Gap of a valence-bond solid of spins 3/2 and 2

An infinite chain repeats the sites A, B, C, D, of spins 3/2, 3/2, 2, 2. H = Σhᵢ has P(3) on AB, 2P(5/2) + 2P(7/2) on BC, P(3) + P(4) on CD and 4P(5/2) + 4P(7/2) on DA, where P(J) projects two neighbours on total spin J. Bound the bulk gap Δ.

All bounds are rounded outwards (lower ones down, upper ones up). The percentage width comes from the printed bounds, as does the percentage after “at least”, which is rounded down.

The ground state Ω has n = 1, 2, 2, 2 spin-½ singlets on AB, BC, CD, DA, which caps J at 2, 3/2, 2, 3/2, and is unique by the AKLT argument. With x = Sᵢ·Sᵢ₊₁:
AB: J = 0, 1, 2, 3 has x = −15/4, −11/4, −3/4, 9/4, so h = (4x + 15)(4x + 11)(4x + 3)/5760
BC: J = 1/2, 3/2, 5/2, 7/2 has x = −9/2, −3, −1/2, 3, so h = −(2x + 9)(x + 3)(x − 4)/45
CD: J = 0, 1, 2, 3, 4 has x = −6, −5, −3, 0, 4, so h = −(x + 6)(x + 5)(x + 3)(3x − 14)/1260
DA: J = 1/2, 3/2, 5/2, 7/2 has x = −9/2, −3, −1/2, 3, so h = −2(2x + 9)(x + 3)(x − 4)/45

Upper bounds. The single mode ΣuᵢSᵢᶻΩ is orthogonal to Ω. Sᵢᶻ raises a bond's total spin J by at most 1, so the bond costs K|uᵢ − uᵢ₊₁|², with K the product of the top J's probability, the mean squared matrix element and the first penalty. Correlations are ⟨SᵢᶻSⱼᶻ⟩ = (Sᵢ+1)(Sⱼ+1)/3 times −n/(n+2) for each bond between.
bond | J: probability | squared element | K | −n/(n+2)
AB | 0: 1/6, 1: 5/12, 2: 5/12 | 2 → 3: 7/20 | 7/48 | −1/3
BC | 1/2: 1/2, 3/2: 1/2 | 3/2 → 5/2: 7/10 | 7/10 | −1/2
CD | 0: 1/5, 1: 9/20, 2: 7/20 | 2 → 3: 4/5 | 7/25 | −1/2
DA | 1/2: 1/2, 3/2: 1/2 | 3/2 → 5/2: 7/10 | 7/5 | −1/2
For uᵢ = (−1)ⁱ a cell has energy 3031/300 and squared norm 1619/69, so Δ ≤ 0.431. Multiplying uᵢ by 0, 0, 2, 1 on A, B, C, D changes these to 168/25 and 428/23, so Δ ≤ 0.362. Optimizing a plane wave that alters Ω's matrix-product tensors on 1, 2, 3 sites (19, 79, 303 parameters, 0.3 s) gives Δ ≤ 0.259, 0.224, 0.222 at a phase per cell of 0. On 2 sites, waves with Sᶻ = 0, 1, 2 give 0.224, 0.224, 0.595.

On three sites the penalized spins of the two bonds overlap by 6j symbols. The lowest sectors of h₁ + h₂ with several states in which both bonds can be penalized:
sites | total spin | bond spins | overlaps | least nonzero level
ABC | 1 | 3 × 5/2 | [[√2/10]] | 25E² − 75E + 49 = 0, E = (15 − √29)/10
ABC | 2 | 3 × 5/2,7/2 | [[3√21/35,√7/35]] | (E − 2)(25E² − 75E + 42) = 0, E = (15 − √57)/10
ABC | 3 | 3 × 5/2,7/2 | [[9√7/35,√70/35]] | (E − 2)(25E² − 75E + 24) = 0, E = (15 − √129)/10
BCD | 3/2 | 5/2,7/2 × 3 | [[3√21/35], [√7/35]] | (E − 2)(25E² − 75E + 42) = 0, E = (15 − √57)/10
BCD | 5/2 | 5/2,7/2 × 3,4 | [[13√14/70,3√30/70], [3√42/70,√10/70]] | 875E⁴ − 5250E³ + 10295E² − 7260E + 1344 = 0, E = 0.2832
BCD | 7/2 | 5/2,7/2 × 3,4 | [[2√105/35,4/7], [√70/14,√6/14]] | (E − 3)(35E² − 105E + 66) = 0, E = 0.8964
CDA | 3/2 | 3 × 5/2,7/2 | [[3√21/35,√7/35]] | 4/5
CDA | 5/2 | 3,4 × 5/2,7/2 | [[13√14/70,3√42/70], [3√30/70,√10/70]] | 875E⁴ − 8750E³ + 26715E² − 24200E + 5376 = 0, E = 0.3295
CDA | 7/2 | 3,4 × 5/2,7/2 | [[2√105/35,√70/14], [4/7,√6/14]] | (E − 5)(35E² − 175E + 132) = 0, E = 0.9257
DAB | 1 | 5/2 × 3 | [[√2/10]] | 25E² − 125E + 98 = 0, E = (25 − √233)/10
DAB | 2 | 5/2,7/2 × 3 | [[3√21/35], [√7/35]] | 4/5
DAB | 3 | 5/2,7/2 × 3 | [[9√7/35], [√70/35]] | (E − 4)(25E² − 125E + 48) = 0, E = (25 − √433)/10
Over all sectors, listed or not, the nonzero levels are at least 0.3642 on ABC; 0.2832 on BCD; 0.3294 on CDA; 0.4191 on DAB. As H² ≥ Σ(hᵢ + hᵢ₊₁)² − Σhᵢ², and h² is at most its largest weight times h, H² ≥ γH holds with γ, set by DA, equal to 0.3294 + 0.4191 − 4, which is not positive.

Lower bounds. Let εₘ be the least nonzero level of m consecutive terms with open ends. Terms more than 1 apart commute, so their products are ≥ 0, and ‖h‖ ≤ 4. Squaring the block and adding its translates, as Knabe did, then gives Δ ≥ (mεₘ − 4)/(m − 1), which no length below makes positive. More flexibly, a semidefinite program makes Σᵢⱼhᵢhⱼ/(m − |i − j|) − γΣhᵢ/m + Y⊗1 − 1⊗Y ≥ 0 on the block, where Y acts on the excited states of m − 1 terms, within each total spin. Over all translates Y cancels and only distant products are missing, so H² ≥ γH and Δ ≥ γ.
m | largest matrix | εₘ ≥ | its total spin and sites | unknowns in Y | γ | seconds
2 | 4 | 0.2832 | 5/2, BCD | 7 | fails (≈ −0.77) | 0.05
3 | 13 | 0.2594 | 1, BCDA | 92 | 0.0815 | 0.3
4 | 52 | 0.2537 | 5/2, ABCDA | 1225 | 0.206 | 2
5 | 216 | 0.2577 | 1/2, DABCDA | – | not run | 0.3

What mattered at m = 4. Each version of that inequality is limited by a worst block state (uncertified), whose products at distance 0, 1, … add up to about the best γ, in units of its energy. With Y = 0 it has 14, 18, 60, 8% of its energy on successive terms, whereas Y forces equal shares, on average over where the block starts.
version | % of its energy in the leading parts of h | products by distance | γ
Y = 0 | CD(3): 57, BC(5/2): 17, AB(3): 14, DA(5/2): 8, the rest: 4 | 1.433, −1.676, 0.189, 0.003 | none
no products beyond distance 1 | CD(3): 40, AB(3): 29, BC(5/2): 14, DA(5/2): 11, the rest: 6 | 1.523, −1.664 | none
full | CD(3): 49, AB(3): 26, BC(5/2): 15, DA(5/2): 8, the rest: 2 | 1.405, −1.372, 0.169, 0.005 | 0.206

So 0.206 ≤ Δ ≤ 0.222, a width of 7.2% of the upper bound. The bound from the best explicit u above is too high by at least 63%.